A particle in a polyiamond of 20 triangles

·· ·· ▲A ·· ▲B ·· ··
·· ▲C ▼D ▲E ▼F ▲G ▼H
▲I ▼J ▲K ▼L ▲M ▼N ▲O
▼P ▲Q ▼R ▲S ▼T ·· ··

These equilateral triangles of side 1 are joined along their common edges. Bound the lowest eigenvalue λ₁ of the continuum −∇² with hard walls. How much must be known about the higher levels?

Bounds are rounded outwards (lower ones down, upper ones up), and the tabulated levels μ are rounded down and Ritz values up. Gaps come from the printed bounds.

The area is 5√3, so Faber–Krahn gives λ₁ ≥ 2.097. Along the three lattice directions, chord lengths ℓ are at most (4, 4, 3) in K and L; (4, 3, 3) in E, F, J, M, N and R; (3, 3, 3) in C, D, G, S and T. Each chord costs at least π²/ℓ², |∇ψ|² is 2/3 of the three squared derivatives' sum, and no triangle, listed or not, has a smaller Σ1/ℓ² than the first, so λ₁ ≥ (2π²/3)(1/16 + 1/16 + 1/9) ≥ 1.553.

Crouzeix–Raviart functions are linear on each triangle and match only at edge midpoints. Their lowest level μ obeys μu = 16u − 4s, where s sums u over the other edges of an edge's two triangles. By Collatz–Wielandt, the largest s/u for any positive u on the 23 inner edges bounds μ from below:

edge | u | s | s/u ≤
AD | 30 | 39 + 65 = 104 | 3.467
BF | 36 | 70 + 55 = 125 | 3.473
CD | 39 | 30 + 40 + 65 = 135 | 3.462
CJ | 40 | 39 + 34 + 64 = 137 | 3.425
DE | 65 | 30 + 39 + 70 + 87 = 226 | 3.477
EF | 70 | 36 + 65 + 87 + 55 = 243 | 3.472
EL | 87 | 65 + 70 + 85 + 82 = 302 | 3.472
FG | 55 | 36 + 70 + 32 + 53 = 191 | 3.473
GH | 32 | 55 + 53 = 108 | 3.375
GN | 53 | 55 + 32 + 63 + 34 = 184 | 3.472
IJ | 34 | 40 + 14 + 64 = 118 | 3.471
IP | 14 | 34 + 14 = 48 | 3.429
JK | 64 | 40 + 34 + 85 + 62 = 221 | 3.454
KL | 85 | 87 + 64 + 62 + 82 = 295 | 3.471
KR | 62 | 64 + 85 + 32 + 34 = 215 | 3.468
LM | 82 | 87 + 85 + 63 + 49 = 284 | 3.464
MN | 63 | 53 + 82 + 49 + 34 = 218 | 3.461
MT | 49 | 82 + 63 + 24 = 169 | 3.449
NO | 34 | 53 + 63 = 116 | 3.412
PQ | 14 | 14 + 32 = 46 | 3.286
QR | 32 | 62 + 14 + 34 = 110 | 3.438
RS | 34 | 62 + 32 + 24 = 118 | 3.471
ST | 24 | 49 + 34 = 83 | 3.459

So μ ≥ 16 − 4×226/65 = 136/65, from DE. Liu's bound 1/λ₁ ≤ 1/μ + (0.1893h)² allows for what such functions miss on triangles of side h. With h = 1 it gives λ₁ ≥ 1.946. From above, take a continuous piecewise linear ψ with these values on the lattice with h = 1/2, where dots lie on the wall:

             ·       ·
           ·   ·   ·   ·
         ·   4   ·   4   ·   ·   ·
       ·   8  11  11   8   3   ·
     ·  10  17  18  15   8   ·
   ·   9  16  20  18  11   4   ·
 ·   5  12  16  16  10   ·   ·   ·
   ·   5   8   9   7   ·
     ·   ·   ·   ·   ·

With Σψ² = 3611 and Σψψ′ = 9119 over neighbouring pairs, λ₁ ≤ 32(10833 − 9119)/(10833 + 9119) ≤ 2.749. On finer meshes, the same two methods give:

h | edges | μ | lower | upper | gap/upper | time
1/2 | 106 | 2.4048 | 2.354 | 2.741 | 14% | 10 ms
1/4 | 452 | 2.489 | 2.475 | 2.604 | 5.0% | 20 ms
1/8 | 1864 | 2.519 | 2.515 | 2.561 | 1.8% | 50 ms
1/16 | 7568 | 2.530 | 2.529 | 2.546 | 0.67% | 0.5 s (also bounding λ₂ to λ₅)

The finest mesh also proves λ₂ ≥ ρ = 5.37. For a normalized trial state u of energy Λ < ρ and a field σ with div σ = −Λu, let η² = ∫|σ − ∇u|². Lehmann–Goerisch gives 1/λ₁ ≤ 1/Λ + ρη²/(Λ²(ρ − Λ)).

degree | triangles | η² | lower | upper Λ | gap/upper | time
2 | 80 | 0.0275 | 2.506 | 2.558 | 2.0% | 20 ms
4 | 80 | 0.0066 | 2.529 | 2.542 | 0.51% | 30 ms
2 | 160, graded | 0.00445 | 2.5333 | 2.5418 | 0.33% | 20 ms
4 | 240, graded | 3.2×10⁻⁵ | 2.537727 | 2.537788 | 0.0024% | 50 ms

Keep degree 4 without grading, whose lowest Ritz values are 2.5419, 5.397, 7.265 and 9.075. With n states, ρ must bound level n + 1 and exceed the n-th of these.

n | source of ρ | ρ | λ₁ ≥ | gap/2.5419
1 | two equal discs (Krahn–Szegő) | 4.19 | 2.525 | 0.66%
1 | h = 1/2 | 4.84 | 2.528 | 0.55%
1 | h = 1/4 | 5.21 | 2.529 | 0.51%
1 | h = 1/16 | 5.37 | 2.529 | 0.51%
2 | h = 1/16 | 7.22 | 2.531 | 0.43%
4 | h = 1/16 | 11.8 | 2.5334 | 0.33%